Adsorbed layer on the square lattice, with V₁, V₂, V₃, W₁ and W₂

The infinite square lattice consists of the integer points (x, y), with metric R² = x² + y². Each site has an occupation n = 0 or 1, and H = Σ V nᵢnⱼ + Σ W nᵢnⱼnₖ, counting each pair once, with couplings labelled by symmetry class. The particles model adatoms on the hollow sites of an fcc(100) face, ignoring any lower symmetry of the substrate. W₁ acts on every image of the right triangle (0,0), (1,0), (0,1) (4 per site). W₂ acts on every image of the straight row (0,0), (1,0), (2,0) (2 per site).

class | R² | example | pairs per site
1 | 1 | (0,0) to (1,0) | 2
2 | 2 | (0,0) to (1,1) | 2
3 | 4 | (0,0) to (2,0) | 2

Bound the least energy per site E₀ at each coverage θ from 0 to 1, for (V₁, V₂, V₃, W₁, W₂) = (6, 2, 2, 1, −1), (3, 2, 1, 1, 1), (−4, 2, 1, 1, 1), (3, 2, 3, 1, 1) and (6, 2, 3, −1, −1).

With spatial averages θ = ⟨n⟩, P = ⟨nᵢnⱼ⟩ and T = ⟨nᵢnⱼnₖ⟩, the energy per site is E = 2V₁P₁ + 2V₂P₂ + 2V₃P₃ + 4W₁T₁ + 2W₂T₂. An inequality that holds in every state of a small cluster can be averaged over all the cluster's symmetry images. That makes it a linear constraint on these moments in any configuration, periodic or not. Below, a, b, c, … are the values on a cluster's sites, in order, and brackets give the classes of their pairs. Coexisting domains of two structures attain the chord between their points (θ, E). Kanamori's method proves a chord to be E₀ by writing E minus the chord as a sum of nonnegative terms.

For (6, 2, 2, 1, −1), E = 12P₁ + 4P₂ + 4P₃ + 4T₁ − 2T₂. A search of periodic cells suggests these structures, with moments (θ, P₁, P₂, P₃, T₁, T₂):
I: the empty lattice; (0, 0, 0, 0, 0, 0); E = 0
II: particles only where 2x − y ≡ 0 mod 5 (5-site √5×√5 cell); (1/5, 0, 0, 0, 0, 0); E = 0
III: particles only where x − y ≡ 0 mod 3 (3-site cell); (1/3, 0, 1/6, 0, 0, 0); E = 2/3
IV: particles only where 2x + y ≡ 0, 1 mod 4 (4-site cell); (1/2, 1/8, 1/4, 1/4, 0, 0); E = 7/2
V: vacancies only where x − y ≡ 0 mod 3 (3-site cell); (2/3, 1/3, 1/2, 1/3, 1/6, 0); E = 8
VI: vacancies only where 2x + y ≡ 0 mod 4 (4-site cell); (3/4, 1/2, 1/2, 5/8, 1/4, 3/8); E = 43/4
VII: vacancies only where 2x − y ≡ 0 mod 5 (5-site √5×√5 cell); (4/5, 3/5, 3/5, 3/5, 2/5, 2/5); E = 64/5
VIII: the full lattice; (1, 1, 1, 1, 1, 1); E = 22

On the straight row a (0,0), b (1,0), c (2,0) [ac in class 3; abc in T₂], L₁ = ⟨ac(1−b)⟩ = P₃ − T₂ ≥ 0.
Chord I–II is exact, as E = 2L₁ + 12P₁ + 4P₂ + 2P₃ + 4T₁ ≥ 0.
On the centred square a (0,−1), b (−1,0), c (0,0), d (1,0), e (0,1) [ac, bc, cd, ce in class 1; ab, ad, be, de in 2; ae, bd in 3], the integer N = a+b+c+d+e has ⟨N⟩ = 5θ and ⟨N²⟩ = 5θ + 8P₁ + 8P₂ + 4P₃, so (N−1)(N−2) ≥ 0 gives L₂ = 1 − 5θ + 4P₁ + 4P₂ + 2P₃ ≥ 0.
Chord II–III is exact, as E − (5θ − 1) = 2L₁ + L₂ + 8P₁ + 4T₁ ≥ 0.
On (0,0), (1,0), (2,0) [ab, bc in 1; ac in 3; abc in T₂], L₃ = ⟨(1−a)(1−b)(1−c)⟩ = 1 − 3θ + 2P₁ + P₃ − T₂ ≥ 0.
On the sites of L₂, N = a+b+2c+d+e has ⟨N⟩ = 6θ and ⟨N²⟩ = 8θ + 16P₁ + 8P₂ + 4P₃, so (N−2)(N−3) ≥ 0 gives L₄ = 3 − 11θ + 8P₁ + 4P₂ + 2P₃ ≥ 0.
Chord III–IV is exact, as E − (17θ − 5) = 2L₃ + L₄ + 4T₁ ≥ 0.
On (0,0), (1,0), (0,1) [ab, ac in 1; bc in 2; abc in T₁], L₅ = ⟨(1−a)(1−b)(1−c)⟩ = 1 − 3θ + 2P₁ + P₂ − T₁ ≥ 0.
On the square a (0,0), b (1,0), c (0,1), d (1,1), add these lines, whose means follow the arrows:
  a + b + c + d → 4θ
  −2(ab + ac + bd + cd) → −8P₁
  −2(ad + bc) → −4P₂
  3(abc + abd + acd + bcd) → 12T₁
Over 2⁴ states the least sum is 0, so L₆ = θ − 2P₁ − P₂ + 3T₁ ≥ 0.
On the sites of L₂, N = a+b+2c+d+e has ⟨N⟩ = 6θ and ⟨N²⟩ = 8θ + 16P₁ + 8P₂ + 4P₃, so (N−3)(N−4) ≥ 0 gives L₇ = 6 − 17θ + 8P₁ + 4P₂ + 2P₃ ≥ 0.
Chord IV–V is exact, as E − (27θ − 10) = 2L₃ + 2L₅ + 2L₆ + L₇ ≥ 0.
On the sites of L₅, ⟨b(1−a)(1−c) + c(1−a)(1−b)⟩ = 2θ − 2P₁ − 2P₂ + 2T₁, so L₈ = θ − P₁ − P₂ + T₁ ≥ 0.
On the sites of L₂, N = a+b+c+d+e has ⟨N⟩ = 5θ and ⟨N²⟩ = 5θ + 8P₁ + 8P₂ + 4P₃, so (N−3)(N−4) ≥ 0 gives L₉ = 6 − 15θ + 4P₁ + 4P₂ + 2P₃ ≥ 0.
Chord V–VI is exact, as E − (33θ − 14) = 2L₃ + 6L₅ + 2L₆ + 4L₈ + L₉ ≥ 0.
On (0,0), (1,1) [in class 2], L₁₀ = ⟨(1−a)(1−b)⟩ = 1 − 2θ + P₂ ≥ 0.
Chord VI–VII is exact, as E − (41θ − 20) = 2L₃ + 8L₅ + 12L₈ + L₉ + 4L₁₀ ≥ 0.
On (0,0), (2,0) [in class 3], L₁₁ = ⟨(1−a)(1−b)⟩ = 1 − 2θ + P₃ ≥ 0.
Chord VII–VIII is exact, as E − (46θ − 24) = 2L₃ + 12L₅ + 16L₈ + 8L₁₀ + 2L₁₁ ≥ 0.

So at chemical potential μ the ground state has θ = 1/5 for 0 < μ < 5, θ = 1/3 for 5 < μ < 17, θ = 1/2 for 17 < μ < 27, θ = 2/3 for 27 < μ < 33, θ = 3/4 for 33 < μ < 41 and θ = 4/5 for 41 < μ < 46. A linear program at fixed θ also bounds E₀, starting from the range that the one-site moment leaves each term alone (Fréchet's inequalities). The table gives its bound at the θ of II, III, IV, V, VI and VII as larger clusters are admitted, and the worst gap there, relative to the 7/4 by which IV beats a random arrangement with the same θ, which has E = 21/4.

θ | 1/5 | 1/3 | 1/2 | 2/3 | 3/4 | 4/5 | gap
each term alone (Fréchet) | −2/5 | −2/3 | −1 | 16/3 | 19/2 | 12 | 257%
plus L on ≤ 3 sites | 0 | 0 | 3 | 20/3 | 21/2 | 64/5 | 76%
plus L on ≤ 4 sites | 0 | 0 | 3 | 8 | 21/2 | 64/5 | 38%
plus L on ≤ 5 sites | 0 | 2/3 | 7/2 | 8 | 43/4 | 64/5 | 0

For (3, 2, 1, 1, 1), E = 6P₁ + 4P₂ + 2P₃ + 4T₁ + 2T₂. The candidates are:
I: θ = 0, E = 0
II: θ = 1/5, E = 0
III: θ = 1/3, E = 2/3
IX: particles only where 2x − y ≡ 0, 1 mod 5 (5-site √5×√5 cell); (2/5, 1/10, 1/10, 1/10, 0, 0); E = 6/5
IV: θ = 1/2, E = 9/4
V: θ = 2/3, E = 16/3
VII: θ = 4/5, E = 48/5
VIII: θ = 1, E = 18

Chord I–II is exact, as E = 6P₁ + 4P₂ + 2P₃ + 4T₁ + 2T₂ ≥ 0.
Chord II–III is exact, as E − (5θ − 1) = L₂ + 2P₁ + 4T₁ + 2T₂ ≥ 0.
Chord III–IX is exact, as E − (8θ − 2) = (1/2)L₂ + (1/2)L₄ + 4T₁ + 2T₂ ≥ 0.
On the centred square a (0,−1), b (−1,0), c (0,0), d (1,0), e (0,1), add:
  c → θ
  −(ac + bc + cd + ce) → −4P₁
  abc + acd + bce + cde → 4T₁
  ace + bcd → 2T₂
Over 2⁵ states the least sum is 0, so L₁₂ = θ − 4P₁ + 4T₁ + 2T₂ ≥ 0.
Chord IX–IV is exact, as E − ((21/2)θ − 3) = L₄ + (1/2)L₁₂ + 2T₁ + T₂ ≥ 0.
Chord IV–V is exact, as E − ((37/2)θ − 7) = 2L₃ + 5L₅ + L₆ + (3/2)L₁₂ + T₂ ≥ 0.
On the sites of L₃, ⟨a(1−b)(1−c) + c(1−a)(1−b)⟩ = 2θ − 2P₁ − 2P₃ + 2T₂, so L₁₃ = θ − P₁ − P₃ + T₂ ≥ 0.
Chord V–VII is exact, as E − (32θ − 16) = 4L₃ + 4L₈ + 2L₉ + 6L₁₃ ≥ 0.
Chord VII–VIII is exact, as E − (42θ − 24) = 12L₃ + 4L₈ + 8L₁₀ + 4L₁₁ + 14L₁₃ ≥ 0.
So θ = 1/5 for 0 < μ < 5, θ = 1/3 for 5 < μ < 8, θ = 2/5 for 8 < μ < 21/2, θ = 1/2 for 21/2 < μ < 37/2, θ = 2/3 for 37/2 < μ < 32 and θ = 4/5 for 32 < μ < 42.

For (−4, 2, 1, 1, 1), E = −8P₁ + 4P₂ + 2P₃ + 4T₁ + 2T₂. The candidates are:
I: θ = 0, E = 0
X: particles only where y ≡ 0 mod 3 (3-site cell); (1/3, 1/6, 0, 1/6, 0, 1/6); E = −2/3
XI: particles only where y ≡ 0 mod 2 (2-site cell); (1/2, 1/4, 0, 1/2, 0, 1/4); E = −1/2
XII: vacancies only at (0,0), (1,2), with periods (2,2), (2,−2) (8-site 2√2×2√2 cell); (3/4, 9/16, 1/2, 1/2, 3/8, 3/8); E = 3/4
VII: θ = 4/5, E = 6/5
VIII: θ = 1, E = 4

On (0,0), (1,0), (0,1) [bc in class 2; abc in T₁], L₁₄ = ⟨bc(1−a)⟩ = P₂ − T₁ ≥ 0.
Chord I–X is exact, as E + 2θ = 2L₁ + 2L₁₂ + 4L₁₄ ≥ 0.
On the square a (0,−1), b (−1,0), c (1,0), d (0,1) [ab, ac, bd, cd in 2; ad, bc in 3], N = a+b+c+d has ⟨N⟩ = 4θ and ⟨N²⟩ = 4θ + 8P₂ + 4P₃, so (N−1)(N−2) ≥ 0 gives L₁₅ = 1 − 4θ + 4P₂ + 2P₃ ≥ 0.
On the sites of L₁₂, add:
  3c → 3θ
  −2(ac + bc + cd + ce) → −8P₁
  abc + acd + bce + cde → 4T₁
  ace + bcd → 2T₂
Over 2⁵ states the least sum is 0, so L₁₆ = 3θ − 8P₁ + 4T₁ + 2T₂ ≥ 0.
Chord X–XI is exact, as E − (θ − 1) = L₁₅ + L₁₆ ≥ 0.
On the sites of L₁₅, N = a+b+c+d has ⟨N⟩ = 4θ and ⟨N²⟩ = 4θ + 8P₂ + 4P₃, so (N−2)(N−3) ≥ 0 gives L₁₇ = 3 − 8θ + 4P₂ + 2P₃ ≥ 0.
Chord XI–XII is exact, as E − (5θ − 3) = L₁₆ + L₁₇ ≥ 0.
Chord XII–VII is exact, as E − (9θ − 6) = 4L₁₀ + 2L₁₁ + L₁₆ ≥ 0.
On (0,0), (1,0), (2,0) [ab, bc in class 1; abc in T₂], L₁₈ = ⟨b(1−a)(1−c)⟩ = θ − 2P₁ + T₂ ≥ 0.
Chord VII–VIII is exact, as E − (14θ − 10) = 4L₈ + 8L₁₀ + 2L₁₁ + 2L₁₈ ≥ 0.
So θ = 1/3 for −2 < μ < 1, θ = 1/2 for 1 < μ < 5, θ = 3/4 for 5 < μ < 9 and θ = 4/5 for 9 < μ < 14. At θ = 1/2 the linear program's bound, with Fréchet's inequalities always kept, drops from −1/2 to −1 without L₁₆. No other single L matters there.

For (3, 2, 3, 1, 1), E = 6P₁ + 4P₂ + 6P₃ + 4T₁ + 2T₂. The candidates are:
I: θ = 0, E = 0
II: θ = 1/5, E = 0
III: θ = 1/3, E = 2/3
XIII: particles only where 6x − y ≡ 0, 1, 4, 5, 8, 11 mod 14 (14-site cell); (3/7, 1/7, 5/28, 0, 1/28, 0); E = 12/7
XIV: particles only where x − y ≡ 0, 1 mod 4 (4-site cell); (1/2, 1/4, 1/4, 0, 1/8, 0); E = 3
XV: vacancies only where 6x − y ≡ 0, 1, 4, 5, 8, 11 mod 14 (14-site cell); (4/7, 2/7, 9/28, 1/7, 1/7, 0); E = 31/7
V: θ = 2/3, E = 20/3
VII: θ = 4/5, E = 12
VIII: θ = 1, E = 22

Chord I–II is exact, as E = 6P₁ + 4P₂ + 6P₃ + 4T₁ + 2T₂ ≥ 0.
Chord II–III is exact, as E − (5θ − 1) = L₂ + 2P₁ + 4P₃ + 4T₁ + 2T₂ ≥ 0.
On the sites of L₁₂, add:
  −(a + b + c + d + e) → −5θ
  ac + bc + cd + ce → 4P₁
  ab + ad + be + de → 4P₂
  ae + bd → 2P₃
  −(abc + acd + bce + cde) → −4T₁
  −(ace + bcd) → −2T₂
Over 2⁵ states the least sum is −1, so L₁₉ = 1 − 5θ + 4P₁ + 4P₂ + 2P₃ − 4T₁ − 2T₂ ≥ 0.
On a (0,0), b (1,0), c (2,0), d (0,1), e (1,1), f (2,1), g (0,2), k (1,2), l (2,2), add:
  2e → 2θ
  −(be + de + ef + ek) → −4P₁
  −(ae + ce + eg + el) → −4P₂
  ac + ag + cl + gl → 4P₃
  abe + ade + bce + bde + bef + cef + deg + dek + efk + efl + egk + ekl → 12T₁
  −(abc + adg + cfl + gkl) → −4T₂
Over 2⁹ states the least sum is 0, so L₂₀ = θ − 2P₁ − 2P₂ + 2P₃ + 6T₁ − 2T₂ ≥ 0.
On the sites of L₂₀, add:
  −(b + d + f + k) − 2(a + c + e + g + l) → −14θ
  ab + ad + bc + cf + dg + fl + gk + kl → 8P₁
  ae + ce + eg + el → 4P₂
  ac + ag + cl + gl → 4P₃
  bde + bef + dek + efk → 4T₁
  −(abc + adg + cfl + gkl) → −4T₂
Over 2⁹ states the least sum is −4, so L₂₁ = 2 − 7θ + 4P₁ + 2P₂ + 2P₃ + 2T₁ − 2T₂ ≥ 0.
Chord III–XIII is exact, as E − (11θ − 3) = L₁₉ + L₂₀ + L₂₁ + 8T₂ ≥ 0.
On the sites of L₂, N = a+b+c+d+e has ⟨N⟩ = 5θ and ⟨N²⟩ = 5θ + 8P₁ + 8P₂ + 4P₃, so (N−2)(N−3) ≥ 0 gives L₂₂ = 3 − 10θ + 4P₁ + 4P₂ + 2P₃ ≥ 0.
Chord XIII–XIV is exact, as E − (18θ − 6) = 4L₃ + L₁₂ + (1/2)L₁₅ + (1/2)L₂₂ + 4T₂ ≥ 0.
Chord XIV–XV is exact, as E − (20θ − 7) = 3L₃ + L₁₁ + L₁₂ + L₂₂ + 3T₂ ≥ 0.
On a (0,0), b (1,0), c (2,0), d (0,1), e (1,1), f (2,1), g (1,2), add:
  g − 2(a + b + c + d + f) − 3e → −12θ
  2be + ad + cf + de + ef + eg → 7P₁
  ae + bd + bf + ce → 4P₂
  ac → P₃
  af + cd − (ag + cg) → 0, in a further class 4, with R² = 5
  −(bde + bef + deg + efg) → −4T₁
  2abc + def → 3T₂
Over 2⁷ states the least sum is −4, so L₂₃ = 4 − 12θ + 7P₁ + 4P₂ + P₃ − 4T₁ + 3T₂ ≥ 0.
Chord XV–V is exact, as E − ((47/2)θ − 9) = 5L₃ + (5/4)L₁₂ + (3/4)L₁₆ + L₂₃ ≥ 0.
Chord V–VII is exact, as E − (40θ − 20) = 4L₃ + 4L₈ + 2L₉ + 4L₁₁ + 6L₁₃ ≥ 0.
Chord VII–VIII is exact, as E − (50θ − 28) = 12L₃ + 4L₈ + 8L₁₀ + 8L₁₁ + 14L₁₃ ≥ 0.
So θ = 1/5 for 0 < μ < 5, θ = 1/3 for 5 < μ < 11, θ = 3/7 for 11 < μ < 18, θ = 1/2 for 18 < μ < 20, θ = 4/7 for 20 < μ < 47/2, θ = 2/3 for 47/2 < μ < 40 and θ = 4/5 for 40 < μ < 50.

For (6, 2, 3, −1, −1), E = 12P₁ + 4P₂ + 6P₃ − 4T₁ − 2T₂. The candidates are:
I: θ = 0, E = 0
II: θ = 1/5, E = 0
III: θ = 1/3, E = 2/3
XIV: θ = 1/2, E = 7/2
XV: θ = 4/7, E = 5
V: θ = 2/3, E = 22/3
VIII: θ = 1, E = 16

Chord I–II is exact, as E = 2L₁ + 4L₁₄ + 12P₁ + 4P₃ ≥ 0.
Chord II–III is exact, as E − (5θ − 1) = L₁₉ + 8P₁ + 4P₃ ≥ 0.
Chord III–XIV is exact, as E − (17θ − 5) = 4L₃ + L₁₉ + 4T₂ ≥ 0.
On a (−1,0), b (0,0), c (1,0), d (0,1) [bd in class 1; abc in T₂; abd, bcd in T₁], L₂₄ = ⟨abc(1−d) + bd(1−a)(1−c)⟩ = P₁ − 2T₁ + T₂ ≥ 0.
Chord XIV–XV is exact, as E − (21θ − 7) = 4L₃ + (1/2)L₁₇ + (1/2)L₂₂ + 2L₂₄ ≥ 0.
On the sites of L₂₀, add:
  −(a + c + g + l) − 2(b + d + f + k) − 6e → −18θ
  3(be + de + ef + ek) → 12P₁
  ae + bd + bf + ce + dk + eg + el + fk → 8P₂
  −(abe + ade + bce + bde + bef + cef + deg + dek + efk + efl + egk + ekl) → −12T₁
  abc + adg + cfl + gkl → 4T₂
Over 2⁹ states the least sum is −6, so L₂₅ = 3 − 9θ + 6P₁ + 4P₂ − 6T₁ + 2T₂ ≥ 0.
Chord XV–V is exact, as E − ((49/2)θ − 9) = 5L₃ + L₁₁ + (1/2)L₁₆ + L₂₅ ≥ 0.
Chord V–VIII is exact, as E − (26θ − 10) = 2L₃ + 4L₅ + 4L₁₁ ≥ 0.
So θ = 1/5 for 0 < μ < 5, θ = 1/3 for 5 < μ < 17, θ = 1/2 for 17 < μ < 21, θ = 4/7 for 21 < μ < 49/2 and θ = 2/3 for 49/2 < μ < 26.

The searches whose results were kept took 1 s.